# Onsager's bound, improved by the squares of the random-phase approximation: 4 electrons in 5 orbitals of BCl at 1.39 Å

BCl, with its nuclei 1.39 Å apart along z. We keep 4 electrons in 5 localized RHF/cc-pVDZ orbitals, and freeze the other 18. Filled in the mean field: 1 = σ(B–Cl), 2 = sp(B). Empty: 3 = πx*(B–Cl), 4 = πy*(B–Cl), 5 = σ*(B–Cl). The exchange integrals (pq|pq) listed below are rounded up, to keep the repulsion positive.

H = Σ h_pq E_pq + ½ Σ (pq|rs) (E_pq E_rs − δ_qr E_ps), where E_pq = a†_p↑ a_q↑ + a†_p↓ a_q↓. It is defined by these rounded integrals, in millihartree, with h_pq = h_qp and (pq|rs) = (qp|rs) = (rs|pq). Any others are zero.
h11 = −2625, h22 = −1534, h33 = −1451, h44 = −1451, h55 = −1050, h12 = −53, h15 = −59, h25 = −41
(11|11) = 749, (11|22) = 350, (11|33) = 435, (11|44) = 435, (11|55) = 541, (22|22) = 495, (22|33) = 428, (22|44) = 428, (22|55) = 376, (33|33) = 461, (33|44) = 418, (33|55) = 414, (44|44) = 461, (44|55) = 414, (55|55) = 463
(12|12) = 7, (13|13) = 17, (14|14) = 17, (15|15) = 83, (23|23) = 73, (24|24) = 73, (25|25) = 36, (34|34) = 22, (35|35) = 32, (45|45) = 32
(11|12) = −28, (11|15) = −42, (11|25) = 51, (22|12) = 4, (22|15) = 51, (22|25) = −46, (33|12) = 5, (33|15) = 40, (33|25) = 3, (44|12) = 5, (44|15) = 40, (44|25) = 3, (55|12) = −11, (55|15) = −2, (55|25) = 17
(12|15) = 15, (12|25) = 2, (13|23) = 18, (13|35) = 14, (14|24) = 18, (14|45) = 14, (15|25) = −13, (23|35) = 24, (24|45) = 24

Proved bounds are rounded outwards, the gaps between them come from the printed numbers, and a number after “at most” is rounded up. Means, estimates and other approximate numbers below are rounded one at a time, so a list of them can miss its exact total in the last digit, and one that shows as zero may just be small. The bounds and gains that are used to compare choices come from unrounded coefficients, so a proof with rounded ones can differ from them. Choices that are combined are tuned again together, so their gains do not simply add.

The aim is to bound the lowest energy E of 4 electrons from below, by writing H as nonnegative operators plus a one-electron operator. Write E12 for E_pq with p = 1 and q = 2, n1 = E11, T12 = E12 + E21 and |A|² = A†A.

## The repulsion as a sum of squares

Measure the densities from their mean-field values: δn1 = n1 − 2, δn2 = n2 − 2, δn3 = n3, δn4 = n4 and δn5 = n5. Let X_pq be δn_p for p = q and T_pq for p < q, and W = ½ Σ (pq|rs) X_pq X_rs, summed over p ≤ q and r ≤ s. Then H − W = Σ h_pq E_pq + J − S. Here J is the mean field's Hartree potential less its Hartree energy, and S = ½ Σ (pr|rq) E_pq is the self-interaction:
J = −3888 + 2198 n1 + 1690 n2 + 1726 n3 + 1726 n4 + 1834 n5 − 48 T12 + 18 T15 + 10 T25
S = 436.5 n1 + 342 n2 + 302.5 n3 + 302.5 n4 + 323 n5 − 0.5 T12 − 7 T15 + 17 T25

Completing the square in each X in turn (a Cholesky factorization) writes W as a sum of squares of Hermitian operators, whose weights are all positive: δn1 375, δn2 166, δn3 28, δn4 26, δn5 9.4, T12 1.1, T13 8.5, T14 8.5, T15 23, T23 27, T24 27, T25 1.0, T34 11, T35 9.5, T45 9.5. Dropping W, as Onsager did, leaves
H ≥ −3888 − 863.5 n1 − 186 n2 − 27.5 n3 − 27.5 n4 + 461 n5 − 100.5 T12 − 34 T15 − 48 T25
A one-electron operator is least when the lowest eigenvectors of its matrix are filled with two electrons each. Its eigenvalues, rounded down, are −879.4, −174.3, −27.5, −27.5 and 465, so E ≥ −3888 − 2·879.4 − 2·174.3 = −5995.4. Here and below, weights and slacks are shown rounded, but the weights' signs and the bounds on the eigenvalues were checked in exact arithmetic.

## A trial state

H is small enough to diagonalize numerically, so we use the ground state and its energy to choose a short trial state, allowing up to seven configurations and 26 determinants in all. For an upper bound, mix these configurations, where |↑↓002⟩ means a†_1↑ a†_2↓ a†_5↑ a†_5↓ acting on the vacuum, and so on:
φ1 = |22000⟩
φ2 = |20200⟩ + |20020⟩
φ3 = |02002⟩
φ4 = |20002⟩
φ5 = |↑↓002⟩ − |↓↑002⟩
The determinant |22000⟩ has the energy −2·2625 − 2·1534 + 749 + 495 + 4·350 − 2·7 = −5688. By the Slater–Condon rules, the lower triangle of ⟨φi|H + 5688|φj⟩ is
φ1: 0
φ2: 146, 948
φ3: 83, 0, 2910
φ4: 36, 64, 7, 1548
φ5: 26, 0, −116, −180, 3928
Take ψ = 100 φ1 − 15 φ2 − 3 φ3 − 2 φ4 − φ5. Then ⟨ψ|H + 5688|ψ⟩ = −255282 and ⟨ψ|ψ⟩ = 10465, so E ≤ −5688 − 255282/10465 ≤ −5712.3.

## Where the slack is

Dropping W treats every X as if it could stay at zero. But in |22000⟩ a transition density T_ia, from an orbital i to an emptier orbital a, has ⟨T_ia²⟩ = n_i − n_a, so the loss should be near ½ Σ (n_i − n_a)(ia|ia) = 17 + 17 + 83 + 73 + 73 + 36 = 299. The bounds are in fact about 283.1 apart, of which ⟨W⟩ in ψ is 258.0, and 25.0 is the one-electron operator's mean in ψ above its minimum. Rounding accounts for the remaining 0.1.

## Squares that nearly vanish on the ground state

The de-excitation E_ia gives zero on the mean-field state, so a square built around it wastes little. With a little T_ia added, w E_ia + c T_ia = (w + c) E_ia + c E_ai has the form of an annihilation operator of the random-phase approximation. For any C = Σ c_pq X_pq and w > 0,
|w E_ia + C|²/w = w E_ai E_ia + ½ (T_ia C + C T_ia) + C²/w + ½ [E_ai − E_ia, C].
The two middle terms come out of W. The commutator is a one-electron operator, by [E_pq, E_rs] = δ_qr E_ps − δ_ps E_rq. The first term has to be paid for by the gap between the two orbitals' levels, which are the coefficients of n_i and n_a in the bound on H above. The operator E_ai E_ia is at most 2, and vanishes if a is empty or i is full, so for any split w = u + v with u, v ≥ 0,
2u (2 − n_i) + 2v n_a − w E_ai E_ia ≥ 0.
Subtracting this from H raises level i by 2u and lowers level a by 2v. For an estimate take C = c T_ia alone. It uses up the term ½ K T_ia² of W, where K = (ia|ia), when c + c²/w = K/2, and its commutator c (n_a − n_i) then gains c for each electron that i has more than a. The levels meet when 2w + 2c reaches their gap Δ, which gives c = KΔ/(2K + 2Δ).

| excitation i → a | K | Δ | c | w | estimated gain |
| --- | --- | --- | --- | --- | --- |
| 1 → 3 | 17 | 836 | 8.3 | 410 | 17 |
| 1 → 4 | 17 | 836 | 8.3 | 410 | 17 |
| 1 → 5 | 83 | 1324.5 | 39 | 623 | 78 |
| 2 → 3 | 73 | 158.5 | 25 | 54 | 50 |
| 2 → 4 | 73 | 158.5 | 25 | 54 | 50 |
| 2 → 5 | 36 | 647 | 17.1 | 306 | 34 |

Excitations that share an orbital have to share its distance from the Fermi level, so begin with the best set that share none, leaving out any that gains under a tenth as much as the largest. That is 1 → 5 and 2 → 3, for an estimated gain of 128. Once T_ia² is used up, W can stay positive only if its other terms with T_ia go too. So each further X_pq enters C with about (ia|pq)/(1 + 2c/w), less whatever any other squares already take of that coupling. Since all the levels have to fit around one Fermi level, we take w and its split into u and v from a numerical optimization of every coefficient, and then tune them to suit this rule for C.

For 1 → 5 take u = 210 and v = 31:
840 − 420 n1 + 62 n5 − 241 E51E15 ≥ 0
|241 E15 + C15|²/241 ≥ 0, with C15 = 35.9 T15 − 32 δn1 + 39 δn2 + 31 δn3 + 31 δn4 − 2 δn5 + 12 T12 − 10 T25
½ [E51 − E15, C15] = −35.9 n1 + 35.9 n5 + 5 T12 − 15 T15 + 6 T25

For 2 → 3 take u = 11 and v = 29:
44 − 22 n2 + 58 n3 − 40 E32E23 ≥ 0
|40 E23 + C23|²/40 ≥ 0, with C23 = 23.1 T23 + 8 T13 + 11 T35
½ [E32 − E23, C23] = −23.1 n2 + 23.1 n3 − 4 T12 − 5.5 T25

Subtract all these nonnegative operators from H. An exact Cholesky factorization confirms that what remains of W is still a sum of squares. Its terms in the T_ia² are roughly
6.9 T13² + 8.5 T14² + 0.25 T15² + 0.060 T23² + 37 T24² + 18 T25²
Dropping it leaves
H ≥ −4772 − 407.6 n1 − 140.9 n2 − 108.6 n3 − 27.5 n4 + 363.1 n5 − 101.5 T12 − 19 T15 − 48.5 T25
Its eigenvalues, rounded down, are −443.3, −110.1, −108.6, −27.5 and 367.8, so E ≥ −4772 − 2·443.3 − 2·110.1 = −5878.8.

The lower bound is at most 166.5 below the upper bound. Evaluating each nonnegative part in ψ shows where that slack lies.

| part | slack |
| --- | --- |
| the bound on E51E15 | 0.5 |
| the square for 1 → 5 | 7.0 |
| the bound on E32E23 | 2.7 |
| the square for 2 → 3 | 12.2 |
| what remains of W | 126.2 |
| the one-electron part | 17.8 |
| rounding of the total and of the rows above | 0.1 |

## What to add next

- A square for another excitation takes its exchange integral out of W, but competes for the same gaps.
- The bound on E_ai E_ia is loose when both electrons have moved from i to a. Squares of pair operators can put that slack to use. A plain square leaves a loss of K − 2c = K²/(K + Δ), which is roughly twice the pair's true correlation energy, so they should win back about half of that.
- Any sum q of the δn is an integer, so q(q + 1) ≥ 0 and q(q − 1) ≥ 0. Subtracting a multiple of the first spends some of W to lower those orbitals' levels, and of the second to raise them, which can leave more room for u and v.
- A leftover term in T_ia lets the one-electron part mix i and a without paying any repulsion. Centring the squares on another density adds that density's potential, which can cancel the term.

With every coefficient optimized numerically, the inequalities used so far would give about −5877.6. The table has a selection of candidates. The last column is how much each candidate would add to that, optimized in the same way (computed, not proved).

| candidate | evidence | gain |
| --- | --- | --- |
| a square for 1 → 3 | what remains of W's T13² term is 13 in ψ, and level 3 is now 299 above level 1 | 10.6 |
| a square for 1 → 4 | what remains of W's T14² term is 17 in ψ, and level 4 is now 380 above level 1 | 15.6 |
| a square for 2 → 4 | what remains of W's T24² term is 50 in ψ, and level 4 is now 113 above level 2 | 43.2 |
| a square for 2 → 5 | what remains of W's T25² term is 32 in ψ, and level 5 is now 504 above level 2 | 33.9 |
| pair squares for 1 → 5 | ½ K²/(K + Δ) ≈ 2.4 | 4.7 |
| pair squares for 2 → 3 | ½ K²/(K + Δ) ≈ 11.5 | 7.8 |
| a downward shift of levels 2 and 3 | now at −141 and −109 | 0.0 |
| an upward shift of levels 2 and 3 | now at −141 and −109 | 0.0 |
| new centres | T25 has the coefficient −49, and level 5 is now 504 above level 2 | 4.6 |

Go through the best candidates in order of gain, keeping each that still adds enough to those already kept, up to three now and two more in a second and last round. What counts as enough is set afresh in each round, from its best gain and the distance to the upper bound. Take a square for 2 → 4, a square for 2 → 5 and a square for 1 → 4, for a bound of about −5792.9.

After that the others would add: a square for 1 → 3, 10.1; pair squares for 1 → 5, 4.9; pair squares for 2 → 3, 7.0; a downward shift of levels 2 and 3, 3.4; an upward shift of levels 2 and 3, 0.0; new centres, 9.0.

Take a square for 1 → 3 and new centres as well, for a bound of about −5773.0.

## The improved proof

Start again from Onsager's form of H, with new weights and with operators D in place of the C. The weights are found as before, and the D follow the same rule as the C. With that rule and the rounding, the proof can fall short of the optimized bound.

For 1 → 5 take u = 55 and v = 174:
220 − 110 n1 + 348 n5 − 229 E51E15 ≥ 0
|229 E15 + D15|²/229 ≥ 0, with D15 = 35.7 T15 − 30 δn1 + 37 δn2 + 31 δn3 + 31 δn4 − δn5 + 12 T12 − 7 T25
½ [E51 − E15, D15] = −35.7 n1 + 35.7 n5 + 3.5 T12 − 14.5 T15 + 6 T25

For 2 → 3 take u = 0 and v = 35:
70 n3 − 35 E32E23 ≥ 0
|35 E23 + D23|²/35 ≥ 0, with D23 = 21.9 T23 + 4.3 T13 + 10 T35
½ [E32 − E23, D23] = −21.9 n2 + 21.9 n3 − 2.15 T12 − 5 T25

For 2 → 4 take u = 0 and v = 35:
70 n4 − 35 E42E24 ≥ 0
|35 E24 + D24|²/35 ≥ 0, with D24 = 21.9 T24 + 4.3 T14 + 10 T45
½ [E42 − E24, D24] = −21.9 n2 + 21.9 n4 − 2.15 T12 − 5 T25

For 2 → 5 take u = 0 and v = 96:
192 n5 − 96 E52E25 ≥ 0
|96 E25 + D25|²/96 ≥ 0, with D25 = 15.3 T25 + 37 δn1 − 33 δn2 + 4 δn3 + 4 δn4 + 13 δn5 + 2 T12 − 2.9 T15
½ [E52 − E25, D25] = −15.3 n2 + 15.3 n5 + 1.45 T12 + T15 − 23 T25

For 1 → 4 take u = 53 and v = 0:
212 − 106 n1 − 53 E41E14 ≥ 0
|53 E14 + D14|²/53 ≥ 0, with D14 = 7 T14 + 6.5 T24 + 9 T45
½ [E41 − E14, D14] = −7 n1 + 7 n4 − 3.25 T12 − 4.5 T15

For 1 → 3 take u = 53 and v = 0:
212 − 106 n1 − 53 E31E13 ≥ 0
|53 E13 + D13|²/53 ≥ 0, with D13 = 7 T13 + 6.5 T23 + 9 T35
½ [E31 − E13, D13] = −7 n1 + 7 n3 − 3.25 T12 − 4.5 T15

To recentre, replace each X by X − x in the D and in what remains of W, and each E_ia in its square by E_ia − x_ia/2. These squares stay nonnegative, and the commutators don't change. The x are tuned numerically along with the weights, and x_ia tends to have the opposite sign to the leftover coefficient of T_ia:
−0.02 for δn1, −0.28 for δn2, 0.14 for δn3, 0.14 for δn4, 0.02 for δn5, 0.02 for T12, 0.04 for T15, 0.08 for T25
The old squares minus the new ones is linear in the X, and joins the one-electron part. It is Σ (pq|rs) x_pq (X_rs − ½ x_rs) + ½ Σ w x_ia (T_ia − ½ x_ia). That comes to
−7.5662 + 21.48 n1 − 19.8 n2 + 4.74 n3 + 4.74 n4 + 10.14 n5 + 1.52 T12 + 4.88 T15 + 19.28 T25

Subtract all these nonnegative operators from H. An exact Cholesky factorization confirms that what remains of W is still a sum of squares. Its terms in the T_ia² are roughly
0.047 T13² + 0.047 T14² + 0.15 T15² + 0.10 T23² + 0.10 T24² + 0.048 T25²
Dropping it leaves
H ≥ −4539.5662 − 470.32 n1 − 146.7 n2 − 121.66 n3 − 121.66 n4 − 119.86 n5 − 93.13 T12 − 6.62 T15 − 1.72 T25
Its eigenvalues, rounded down, are −495.4, −121.9, −121.7, −121.7 and −119.8, so E ≥ −4539.5662 − 2·495.4 − 2·121.9 = −5774.1662.

The lower bound is at most 61.9 below the upper bound. Evaluating each nonnegative part in ψ shows where that slack lies.

| part | slack |
| --- | --- |
| the bound on E51E15 | 0.8 |
| the square for 1 → 5 | 7.2 |
| the bound on E32E23 | 1.5 |
| the square for 2 → 3 | 11.0 |
| the bound on E42E24 | 1.5 |
| the square for 2 → 4 | 11.0 |
| the bound on E52E25 | 0.5 |
| the square for 2 → 5 | 7.3 |
| the bound on E41E14 | 0.2 |
| the square for 1 → 4 | 3.0 |
| the bound on E31E13 | 0.2 |
| the square for 1 → 3 | 3.0 |
| what remains of W | 11.4 |
| the one-electron part | 3.2 |
| rounding of the total and of the rows above | 0.1 |

## Result

So, rounding outwards, −5774.2 ≤ E ≤ −5712.3 is proved for this Hamiltonian. The window is 61.9 millihartree wide, against the 24.3 by which the upper bound lies below the mean-field determinant. Diagonalizing in floating point gives E ≈ −5713.1, which isn't part of the proof.

# The same method for 4 electrons in 5 orbitals of BCl at 1.58 Å

BCl, with its nuclei 1.58 Å apart along z. We keep 4 electrons in 5 localized RHF/cc-pVDZ orbitals, and freeze the other 18. Filled in the mean field: 1 = σ(B–Cl), 2 = sp(B). Empty: 3 = px(B), 4 = py(B), 5 = σ*(B–Cl). The exchange integrals (pq|pq) listed below are rounded up, to keep the repulsion positive.

H = Σ h_pq E_pq + ½ Σ (pq|rs) (E_pq E_rs − δ_qr E_ps), where E_pq = a†_p↑ a_q↑ + a†_p↓ a_q↓. It is defined by these rounded integrals, in units of 10 millihartree, with h_pq = h_qp and (pq|rs) = (qp|rs) = (rs|pq). Any others are zero.
h11 = −240, h22 = −155, h33 = −145, h44 = −145, h55 = −120, h12 = −11, h15 = −8, h25 = −6
(11|11) = 72, (11|22) = 33, (11|33) = 41, (11|44) = 41, (11|55) = 53, (22|22) = 50, (22|33) = 43, (22|44) = 43, (22|55) = 38, (33|33) = 46, (33|44) = 42, (33|55) = 41, (44|44) = 46, (44|55) = 41, (55|55) = 47
(12|12) = 1, (13|13) = 2, (14|14) = 2, (15|15) = 10, (23|23) = 8, (24|24) = 8, (25|25) = 4, (34|34) = 3, (35|35) = 3, (45|45) = 3
(11|15) = −4, (11|25) = 6, (22|15) = 6, (22|25) = −4, (33|12) = 1, (33|15) = 5, (33|25) = 1, (44|12) = 1, (44|15) = 5, (44|25) = 1, (55|15) = 1, (55|25) = 2
(12|15) = 2, (12|25) = 1, (13|23) = 2, (13|35) = 2, (14|24) = 2, (14|45) = 2, (15|25) = −1, (23|35) = 2, (24|45) = 2

The aim is to bound the lowest energy E of 4 electrons from below, by writing H as nonnegative operators plus a one-electron operator.

## The repulsion as a sum of squares

Measure the densities from their mean-field values: δn1 = n1 − 2, δn2 = n2 − 2, δn3 = n3, δn4 = n4 and δn5 = n5. Then H − W = Σ h_pq E_pq + J − S.
J = −376 + 210 n1 + 166 n2 + 168 n3 + 168 n4 + 182 n5 + 4 T15 + 4 T25
S = 43.5 n1 + 35.5 n2 + 31 n3 + 31 n4 + 33.5 n5 + 1.5 T12 + T15 + 2 T25

Completing the square in each X in turn (a Cholesky factorization) writes W as a sum of squares of Hermitian operators, whose weights are all positive: δn1 36, δn2 17, δn3 2.9, δn4 2.6, δn5 1.1, T12 0.34, T13 1.0, T14 1.0, T15 1.8, T23 3.0, T24 3.0, T25 0.17, T34 1.5, T35 0.50, T45 0.50. Dropping W, as Onsager did, leaves
H ≥ −376 − 73.5 n1 − 24.5 n2 − 8 n3 − 8 n4 + 28.5 n5 − 12.5 T12 − 5 T15 − 4 T25
Its eigenvalues, rounded down, are −76.83, −21.65, −8, −8 and 28.96, so E ≥ −376 − 2·76.83 − 2·21.65 = −572.96.

## A trial state

H is small enough to diagonalize numerically, so we use the ground state and its energy to choose a short trial state, allowing up to seven configurations and 26 determinants in all. For an upper bound, mix these configurations, where |↑↓002⟩ means a†_1↑ a†_2↓ a†_5↑ a†_5↓ acting on the vacuum, and so on:
φ1 = |22000⟩
φ2 = |20200⟩ + |20020⟩
φ3 = |02002⟩
φ4 = |20002⟩
φ5 = |↑↓002⟩ − |↓↑002⟩
φ6 = |02200⟩ + |02020⟩
φ7 = |00202⟩ + |00022⟩
The determinant |22000⟩ has the energy −2·240 − 2·155 + 72 + 50 + 4·33 − 2·1 = −538. By the Slater–Condon rules, the lower triangle of ⟨φi|H + 538|φj⟩ is
φ1: 0
φ2: 16, 98
φ3: 10, 0, 229
φ4: 4, 6, 1, 129
φ5: 2, 0, −20, −20, 304
φ6: 4, 2, 6, 0, 0, 386
φ7: 0, 20, 16, 4, 8, 8, 524
Take ψ = 100 φ1 − 15 φ2 − 4 φ3 − 2 φ4 − φ5 − φ6 + φ7. Then ⟨ψ|H + 538|ψ⟩ = −31888 and ⟨ψ|ψ⟩ = 10476, so E ≤ −538 − 31888/10476 ≤ −541.04.

## Where the slack is

Dropping W treats every X as if it could stay at zero. But in |22000⟩ a transition density T_ia, from an orbital i to an emptier orbital a, has ⟨T_ia²⟩ = n_i − n_a, so the loss should be near ½ Σ (n_i − n_a)(ia|ia) = 2 + 2 + 10 + 8 + 8 + 4 = 34. The bounds are in fact about 31.92 apart, of which ⟨W⟩ in ψ is 29.12, and 2.80 is the one-electron operator's mean in ψ above its minimum.

## Squares that nearly vanish on the ground state

| excitation i → a | K | Δ | c | w | estimated gain |
| --- | --- | --- | --- | --- | --- |
| 1 → 3 | 2 | 65.5 | 0.97 | 31.8 | 1.9 |
| 1 → 4 | 2 | 65.5 | 0.97 | 31.8 | 1.9 |
| 1 → 5 | 10 | 102 | 4.554 | 46.4 | 9.1 |
| 2 → 3 | 8 | 16.5 | 2.7 | 5.6 | 5.4 |
| 2 → 4 | 8 | 16.5 | 2.7 | 5.6 | 5.4 |
| 2 → 5 | 4 | 53 | 1.86 | 24.6 | 3.7 |

Excitations that share an orbital have to share its distance from the Fermi level, so begin with the best set that share none, leaving out any that gains under a tenth as much as the largest. That is 1 → 5 and 2 → 3, for an estimated gain of 14.5. Once T_ia² is used up, W can stay positive only if its other terms with T_ia go too. So each further X_pq enters C with about (ia|pq)/(1 + 2c/w), less whatever any other squares already take of that coupling.

For 1 → 5 take u = 13 and v = 7.6:
52 − 26 n1 + 15.2 n5 − 20.6 E51E15 ≥ 0
|20.6 E15 + C15|²/20.6 ≥ 0, with C15 = 4.15 T15 − 2.8 δn1 + 4.3 δn2 + 3.6 δn3 + 3.6 δn4 + 0.7 δn5 + 1.4 T12 − 0.7 T25
½ [E51 − E15, C15] = −4.15 n1 + 4.15 n5 + 0.35 T12 − 1.75 T15 + 0.7 T25

For 2 → 3 take u = 1.4 and v = 2:
5.6 − 2.8 n2 + 4 n3 − 3.4 E32E23 ≥ 0
|3.4 E23 + C23|²/3.4 ≥ 0, with C23 = 2.35 T23 + 0.8 T13 + 0.8 T35
½ [E32 − E23, C23] = −2.35 n2 + 2.35 n3 − 0.4 T12 − 0.4 T25

Subtract all these nonnegative operators from H. An exact Cholesky factorization confirms that what remains of W is still a sum of squares. Its terms in the T_ia² are roughly
0.81 T13² + 1.0 T14² + 0.014 T15² + 0.026 T23² + 4.0 T24² + 2.0 T25²
Dropping it leaves
H ≥ −433.6 − 43.35 n1 − 19.35 n2 − 14.35 n3 − 8 n4 + 9.15 n5 − 12.45 T12 − 3.25 T15 − 4.3 T25
Its eigenvalues, rounded down, are −49.02, −14.36, −14.35, −8 and 9.82, so E ≥ −433.6 − 2·49.02 − 2·14.36 = −560.36.

The lower bound is at most 19.32 below the upper bound.

| part | slack |
| --- | --- |
| the bound on E51E15 | 0.10 |
| the square for 1 → 5 | 0.99 |
| the bound on E32E23 | 0.27 |
| the square for 2 → 3 | 1.62 |
| what remains of W | 14.08 |
| the one-electron part | 2.27 |
| rounding of the total and of the rows above | −0.01 |

## What to add next

With every coefficient optimized numerically, the inequalities used so far would give about −560.26. The table has a selection of candidates. The last column is how much each candidate would add to that, optimized in the same way (computed, not proved).

| candidate | evidence | gain |
| --- | --- | --- |
| a square for 1 → 3 | what remains of W's T13² term is 1.6 in ψ, and level 3 is now 29.0 above level 1 | 1.10 |
| a square for 1 → 4 | what remains of W's T14² term is 1.9 in ψ, and level 4 is now 35.4 above level 1 | 1.82 |
| a square for 2 → 4 | what remains of W's T24² term is 5.5 in ψ, and level 4 is now 11.4 above level 2 | 4.35 |
| a square for 2 → 5 | what remains of W's T25² term is 3.6 in ψ, and level 5 is now 28.5 above level 2 | 3.44 |
| pair squares for 1 → 5 | ½ K²/(K + Δ) ≈ 0.45 | 0.70 |
| pair squares for 2 → 3 | ½ K²/(K + Δ) ≈ 1.31 | 0.84 |
| a downward shift of levels 2 and 3 | now at −19.4 and −14.4 | 0.00 |
| an upward shift of levels 2 and 3 | now at −19.4 and −14.4 | 0.00 |
| new centres | T25 has the coefficient −4.3, and level 5 is now 28.5 above level 2 | 0.86 |

Take a square for 2 → 4, a square for 2 → 5 and a square for 1 → 4, for a bound of about −551.73.

After that the others would add: a square for 1 → 3, 1.01; pair squares for 1 → 5, 0.77; pair squares for 2 → 3, 0.73; a downward shift of levels 2 and 3, 0.38; an upward shift of levels 2 and 3, 0.00; new centres, 1.23.

Take new centres as well, for a bound of about −550.50.

## The improved proof

Start again from Onsager's form of H, with new weights and with operators D in place of the C.

For 1 → 5 take u = 4.3 and v = 13.5:
17.2 − 8.6 n1 + 27 n5 − 17.8 E51E15 ≥ 0
|17.8 E15 + D15|²/17.8 ≥ 0, with D15 = 4.06 T15 − 2.6 δn1 + 4 δn2 + 3.5 δn3 + 3.5 δn4 + 0.7 δn5 + 1.4 T12 − 0.5 T25
½ [E51 − E15, D15] = −4.06 n1 + 4.06 n5 + 0.25 T12 − 1.65 T15 + 0.7 T25

For 2 → 3 take u = 0 and v = 3.4:
6.8 n3 − 3.4 E32E23 ≥ 0
|3.4 E23 + D23|²/3.4 ≥ 0, with D23 = 2.35 T23 + 0.8 T13 + 0.8 T35
½ [E32 − E23, D23] = −2.35 n2 + 2.35 n3 − 0.4 T12 − 0.4 T25

For 2 → 4 take u = 0 and v = 3.1:
6.2 n4 − 3.1 E42E24 ≥ 0
|3.1 E24 + D24|²/3.1 ≥ 0, with D24 = 2.25 T24 + 0.47 T14 + 0.7 T45
½ [E42 − E24, D24] = −2.25 n2 + 2.25 n4 − 0.235 T12 − 0.35 T25

For 2 → 5 take u = 0 and v = 6.4:
12.8 n5 − 6.4 E52E25 ≥ 0
|6.4 E25 + D25|²/6.4 ≥ 0, with D25 = 1.58 T25 + 3.9 δn1 − 2.5 δn2 + 0.8 δn3 + 0.8 δn4 + 1.4 δn5 + 0.7 T12 − 0.18 T15
½ [E52 − E25, D25] = −1.58 n2 + 1.58 n5 + 0.09 T12 + 0.35 T15 − 1.95 T25

For 1 → 4 take u = 4 and v = 0:
16 − 8 n1 − 4 E41E14 ≥ 0
|4 E14 + D14|²/4 ≥ 0, with D14 = 0.77 T14 + 0.61 T24 + 1.3 T45
½ [E41 − E14, D14] = −0.77 n1 + 0.77 n4 − 0.305 T12 − 0.65 T15

To recentre, replace each X by X − x in the D and in what remains of W, and each E_ia in its square by E_ia − x_ia/2. The x are tuned numerically along with the weights, and x_ia tends to have the opposite sign to the leftover coefficient of T_ia:
−0.04 for δn1, −0.32 for δn2, 0.14 for δn3, 0.16 for δn4, 0.04 for δn5, 0.2 for T12, 0.1 for T15, 0.02 for T25
The old squares minus the new ones is linear in the X, and joins the one-electron part. It is Σ (pq|rs) x_pq (X_rs − ½ x_rs) + ½ Σ w x_ia (T_ia − ½ x_ia). That comes to
2.77686 + 0.7 n1 − 2.38 n2 + 0.12 n3 + 0.2 n4 + 0.04 n5 + 0.72 T12 + 2.05 T15 + 1.664 T25

Subtract all these nonnegative operators from H. An exact Cholesky factorization confirms that what remains of W is still a sum of squares. Its terms in the T_ia² are roughly
0.81 T13² + 0.011 T14² + 0.0089 T15² + 0.026 T23² + 0.024 T24² + 0.016 T25²
Dropping it leaves
H ≥ −406.42314 − 51.37 n1 − 20.7 n2 − 17.03 n3 − 17.02 n4 − 16.9 n5 − 11.18 T12 − T15 − 0.336 T25
Its eigenvalues, rounded down, are −55.05, −17.06, −17.03, −17.02 and −16.88, so E ≥ −406.42314 − 2·55.05 − 2·17.06 = −550.64314.

The lower bound is at most 9.61 below the upper bound.

| part | slack |
| --- | --- |
| the bound on E51E15 | 0.09 |
| the square for 1 → 5 | 1.27 |
| the bound on E32E23 | 0.15 |
| the square for 2 → 3 | 1.62 |
| the bound on E42E24 | 0.13 |
| the square for 2 → 4 | 1.44 |
| the bound on E52E25 | 0.05 |
| the square for 2 → 5 | 1.03 |
| the bound on E41E14 | 0.03 |
| the square for 1 → 4 | 0.41 |
| what remains of W | 2.87 |
| the one-electron part | 0.51 |
| rounding of the total and of the rows above | 0.01 |

## Result

So, rounding outwards, −550.65 ≤ E ≤ −541.04 is proved for this Hamiltonian. The window is 9.61 wide (about 96 millihartree), against the 3.04 by which the upper bound lies below the mean-field determinant. Diagonalizing in floating point gives E ≈ −541.11, which isn't part of the proof.